Casimir bounds for spins 2 and 5/2 on a 16-site fragment of the face-centred cubic lattice

Sites 1…7, 9…16 have spin s = 2; site 8 has spin s = 5/2. H = Σ J Sᵢ·Sⱼ over 33 bonds:
J = 1 on 1–3, 1–4, 2–5, 2–6, 3–7, 4–6, 4–7, 4–8, 4–10, 5–9, 6–8, 6–9, 6–10, 7–8, 7–13, 7–15, 8–9, 8–10, 8–13, 8–14, 8–15, 8–16, 9–14, 9–16, 10–15, 10–16, 11–12, 11–13, 12–14, 13–14, 13–15, 14–16, 15–16
Bound E₀, the lowest of its 1.8×10¹¹ energies, by splitting H into solvable pieces.

Bounds are rounded outwards (lower ones down, upper ones up). Gaps, the slack and its shares come from the printed numbers.

If H is a sum of pieces, E₀ is at least the sum of their lowest eigenvalues. S(A) sums the spins on the sites A, so S(A)² = Σ s(s+1) + 2Σ Sᵢ·Sⱼ. Two such spins of sizes a and b, coupled to c (written a ⊗ b → c), have S(A)·S(B) = [c(c+1) − a(a+1) − b(b+1)]/2. Images are under the 6 symmetries generated by (1 2)(3 5)(4 6)(7 9)(11 12)(13 14)(15 16) and (1 3)(2 11)(4 7)(5 12)(6 13)(9 14)(10 15).

Minimizing each bond, E₀ ≥ −24×2×(2 + 1) − 9×2×(5/2 + 1) = −207. That would need S₈·S(4,6,7,9,10,13,14,15,16) = −9×7 = −63, below its minimum −47.5.

A star is a site with some of its neighbours. A linear program shares the couplings among stars:
  0.5 S₈·S(4,6,7,9,10,13,14,15,16) ≥ −0.5×(5/2)×(18 + 1) = −23.75
  0.5 S₄·S(1,6,7,8,10) ≥ −0.5×2×(21/2 + 1) = −11.5 [6 images]
  0.5 S₁₀·S(4,6,8,15,16) ≥ −0.5×2×(21/2 + 1) = −11.5; likewise S₁₅·S(7,8,10,13,16) and S₁₆·S(8,9,10,14,15)
  0.5 S₁·S(3,4) ≥ −0.5×2×(4 + 1) = −5; likewise S₂·S(5,6), S₃·S(1,7), S₅·S(2,9), S₁₁·S(12,13) and S₁₂·S(11,14)
Pairs in several pieces get their full J: 2×0.5 = 1 on 1–3, 1–4, 4–6, 4–7, 4–8, 4–10, 8–10, 10–15 (and pairs equivalent by symmetry). So E₀ ≥ −23.75 − 6×11.5 − 3×11.5 − 6×5 = −157.25. No weights do better: ⟨Sᵢ·Sⱼ⟩ = −4 on 1–3, 4–6, 4–7, 4–10; −6 on 1–4; −5 on 4–8; −35/6 on 8–10; −55/12 on 10–15 (and images) obeys all such inequalities at this energy. But it makes S(8,10,15,16)² = 26.75 + 2×(−3×35/6 − 3×55/12) = −35.75, below its minimum 0.75.

Adding triangles and tetrahedra:
  0.5 S(4,6,8,10)² ≥ 0.5×(1/2)×(3/2) = 0.375; likewise S(7,8,13,15)² and S(8,9,14,16)²
  0.5 S₁·S(3,4) ≥ −0.5×2×(4 + 1) = −5; likewise S₂·S(5,6), S₃·S(1,7), S₅·S(2,9), S₁₁·S(12,13) and S₁₂·S(11,14)
  0.5 S₄·S(1,7) ≥ −0.5×2×(4 + 1) = −5; likewise S₆·S(2,9), S₇·S(3,4), S₉·S(5,6), S₁₃·S(11,14) and S₁₄·S(12,13)
  0.5 S(10,15,16)² ≥ 0
Pairs in several pieces get their full J: 2×0.5 = 1 on 1–3, 1–4, 4–7 (and pairs equivalent by symmetry). Subtract the squares' s(s+1) terms, 6×6 + 1.5×8.75 = 49.125. So E₀ ≥ 3×0.375 − 6×5 − 6×5 − 49.125 = −108. Bicliques such as S(8,10)·S(4,6,15,16) gain nothing.

S(A)², S(B)² and S(A)·S(B) commute, so mixed pieces are solvable too, bonded or not:
  (1/50) S₁·S(3,4,7,13,15) + (1/200) S(3,4,7,13,15)² is least at 2 ⊗ 4 → 2: (1/50)×(−10) + (1/200)×20 = −1/10 [6 images]
  −(9/100) S₁·S(4,6,7,8,10) + (27/500) S(4,6,7,8,10)² is least at 2 ⊗ 3/2 → 7/2: −(9/100)×3 + (27/500)×(15/4) = −27/400 [6 images]
  −(1/50) S(1,3,4)·S(8,13,15) + (3/500) S(1,3,4)² + (3/250) S(8,13,15)² is least at 6 ⊗ 9/2 → 21/2: −(1/50)×27 + (3/500)×42 + (3/250)×(99/4) = 9/1000 [6 images]
  (103/250) S₄·S(1,6,7,8,10) + (13/200) S(1,6,7,8,10)² is least at 2 ⊗ 11/2 → 7/2: (103/250)×(−13) + (13/200)×(143/4) = −12129/4000 [6 images]
  −(53/500) S₄·S(3,7,13,15) + (23/500) S(3,7,13,15)² is least at 2 ⊗ 2 → 4: −(53/500)×4 + (23/500)×6 = −37/250 [6 images]
  −(61/500) S(4,10)·S(2,6,9) + (17/250) S(4,10)² + (19/500) S(2,6,9)² is least at 0 ⊗ 0 → 0: −(61/500)×0 + (17/250)×0 + (19/500)×0 = 0 [6 images]
  (119/250) S₈·S(10,15,16) + (1/2) S(10,15,16)² is least at 5/2 ⊗ 1 → 3/2: (119/250)×(−7/2) + (1/2)×2 = −333/500
  (117/250) S₁·S(3,4) − (13/500) S(3,4)² is least at 2 ⊗ 4 → 2: (117/250)×(−10) − (13/500)×20 = −26/5 [6 images]
Pairs in several pieces get their full J: 2×117/250 + 2×1/50 + 2×3/250 = 1 on 1–3; 117/250 + 103/250 + 23/250 + 19/250 + 1/50 + 3/250 + 1/100 − 9/100 = 1 on 1–4; 13/100 + 23/250 + 1/100 − 1/50 − 9/100 − 61/500 = 0 on 1–6, 1–10; 13/100 + 19/250 + 1/50 + 3/250 + 1/100 − 13/250 − 9/100 − 53/500 = 0 on 1–7; 13/100 − 2×1/50 − 9/100 = 0 on 1–8; 1/50 − 1/50 = 0 on 1–13, 1–15; 2×103/250 + 2×27/250 + 2×23/250 + 2×1/100 − 2×61/500 = 1 on 4–6; 2×103/250 + 2×27/250 + 2×19/250 + 2×1/100 − 2×53/500 = 1 on 4–7; 103/250 + 2×13/100 + 3×27/250 + 3/125 − 1/50 = 1 on 4–8; 13/100 + 27/250 + 1/100 − 1/50 − 53/500 − 61/500 = 0 on 4–9, 4–15; 103/250 + 17/125 + 13/100 + 2×27/250 + 2×23/250 + 3/125 + 2×1/100 − 61/500 = 1 on 4–10; 119/250 + 2×13/100 + 2×27/250 + 2×3/125 = 1 on 8–10 (and pairs equivalent by symmetry). Subtract the squares' s(s+1) terms, (141/20)×6 + (393/500)×(35/4) = 19671/400. So E₀ ≥ −6×1/10 − 6×27/400 + 6×9/1000 − 6×12129/4000 − 6×37/250 − 333/500 − 6×26/5 − 19671/400 = −25269/250.

Any state's mean energy bounds E₀ from above. A collinear state with 2, 3, 4, 8, 9, 10, 12, 13 down frustrates 4–8, 4–10, 7–15, 8–9, 8–10, 8–13, 14–16, 15–16 and gives −5×5 − 20×4 + 4×4 + 4×5 = −69. In a coupled state Sᵢ acts as gᵢS(A) (projection theorem), with g = 1 at first. Joining A to B adds the energy K times the product S(A)·S(B), where K = Σ J gᵢgⱼ over the bonds between them:
  Align S(1,7,10) to 6: g = 1/3.
  Align S(3,15) to 4: g = 1/2.
  Align S(5,6) to 4: g = 1/2.
  Align S(11,14) to 4: g = 1/2.
  Align S(13,16) to 4: g = 1/2.
  S(11,14) with S₁₂, 4 ⊗ 2 → 2: product (6 − 20 − 6)/2 = −10, K = 2×1×(1/2) = 1, energy −10; g scales by (20 − 10)/6 = 5/3 and −2/3.
  S₈ with S(11,12,14), 5/2 ⊗ 2 → 9/2: product (24.75 − 8.75 − 6)/2 = 5, K = 1×(5/6) = 5/6, energy 25/6; g scales by (8.75 + 5)/24.75 = 5/9 and 4/9.
  S(1,7,10) with S(3,15), 6 ⊗ 4 → 2: product (6 − 42 − 20)/2 = −28, K = 4×1×(1/3)×(1/2) = 2/3, energy −56/3; g scales by (42 − 28)/6 = 7/3 and −4/3.
  S₂ with S(5,6), 2 ⊗ 4 → 2: product (6 − 6 − 20)/2 = −10, K = 2×1×(1/2) = 1, energy −10; g scales by (6 − 10)/6 = −2/3 and 5/3.
  S(1,3,7,10,15) with S₄, 2 ⊗ 2 → 1: product (2 − 6 − 6)/2 = −5, K = 3×1×(7/9) = 7/3, energy −35/3; g scales by 1/2 and 1/2.
  S(1,3,4,7,10,15) with S₉, 1 ⊗ 2 → 3: product (12 − 2 − 6)/2 = 2, K = 0, energy 0; g scales by (2 + 2)/12 = 1/3 and 2/3.
  S(1,3,4,7,9,10,15) with S(2,5,6), 3 ⊗ 2 → 1: product (2 − 12 − 6)/2 = −8, K = 1×(1/6)×(5/6) + 2×1×(2/3)×(5/6) + 1×(7/54)×(5/6) = 110/81, energy −880/81; g scales by (12 − 8)/2 = 2 and −1.
  S(1…7,9,10,15) with S(8,11,12,14), 1 ⊗ 9/2 → 7/2: product (15.75 − 2 − 24.75)/2 = −5.5, K = 1×(1/3)×(5/9) + 1×(−5/6)×(5/9) + 2×1×(7/27)×(5/9) + 1×(5/9)×(4/3) + 1×(10/27)×(4/3) + 1×(−2/9)×(5/9) = 545/486, energy −5995/972; g scales by (2 − 5.5)/15.75 = −2/9 and 11/9.
  S(1…12,14,15) with S(13,16), 7/2 ⊗ 4 → 1/2: product (0.75 − 15.75 − 20)/2 = −17.5, K = 2×1×(−14/243)×(1/2) + 2×1×(1/2)×(55/81) + 1×(−8/27)×(1/2) + 3×1×(110/243)×(1/2) + 2×1×(4/81)×(1/2) = 292/243, energy −5110/243.
So E₀ ≤ −2×10 + 25/6 − 56/3 − 35/3 − 880/81 − 5995/972 − 5110/243 < −84.227, with S = 1/2.

method | certified E₀ | relative gap to −90.419
33 bonds | ≥ −207.000 | 129%
+ 742 stars | ≥ −157.250 | 74%
+ 23 triangles and tetrahedra | ≥ −108.000 | 19%
+ 69 bicliques | ≥ −108.000 | 19%
43 pieces as above | ≥ −101.076 | 12%
best mixed pieces found on pairs, ≤ 6 connected sites, stars or bicliques (0.7 s) | ≥ −99.757 | 10%
SDP, ⟨O†O⟩ ≥ 0 for O linear in the spins (24 moments, <0.1 s) | ≥ −114.817 | 27%
SDP, O quadratic (1280 moments, 3 s) | ≥ −92.878 | 2.7%
collinear | ≤ −69.000 | 24%
coupled | ≤ −84.227 | 6.8%
matrix-product state (80 multiplets kept, S = 1/2, 5 s) | ≤ −90.419 | 0

Uncertified ⟨Sᵢ·Sⱼ⟩, averaged over images, in the matrix-product state (coupled state in brackets): −4.99 (−4.89) on 1–3, −4.64 (−4.49) on 1–4, −1.68 (−1.11) on 4–6, −4.05 (−4.10) on 4–7, −1.13 (−0.85) on 4–8, −2.08 (−1.87) on 4–10, −1.73 (−2.02) on 8–10, −1.97 (−1.53) on 10–15. The last split's slack, −90.419 + 101.076 = 10.657, divides among its pieces by how far their means in that state (from unrounded correlations) exceed their minima:
piece | mean | minimum | share with images
−0.122 S(4,10)·S(2,6,9) + 0.068 S(4,10)² + 0.038 S(2,6,9)² | 0.47 | 0 | 26%
−0.09 S₁·S(4,6,7,8,10) + 0.054 S(4,6,7,8,10)² | 0.296 | −0.0675 | 20%
−0.106 S₄·S(3,7,13,15) + 0.046 S(3,7,13,15)² | 0.086 | −0.148 | 13%
0.476 S₈·S(10,15,16) + 0.5 S(10,15,16)² | 0.6 | −0.666 | 12%
0.468 S₁·S(3,4) − 0.026 S(3,4)² | −5.01 | −5.2 | 11%
0.412 S₄·S(1,6,7,8,10) + 0.065 S(1,6,7,8,10)² | −2.845 | −12129/4000 | 11%
−0.02 S(1,3,4)·S(8,13,15) + 0.006 S(1,3,4)² + 0.012 S(8,13,15)² | 0.108 | 0.009 | 6%
0.02 S₁·S(3,4,7,13,15) + 0.005 S(3,4,7,13,15)² | −0.076 | −0.1 | 1%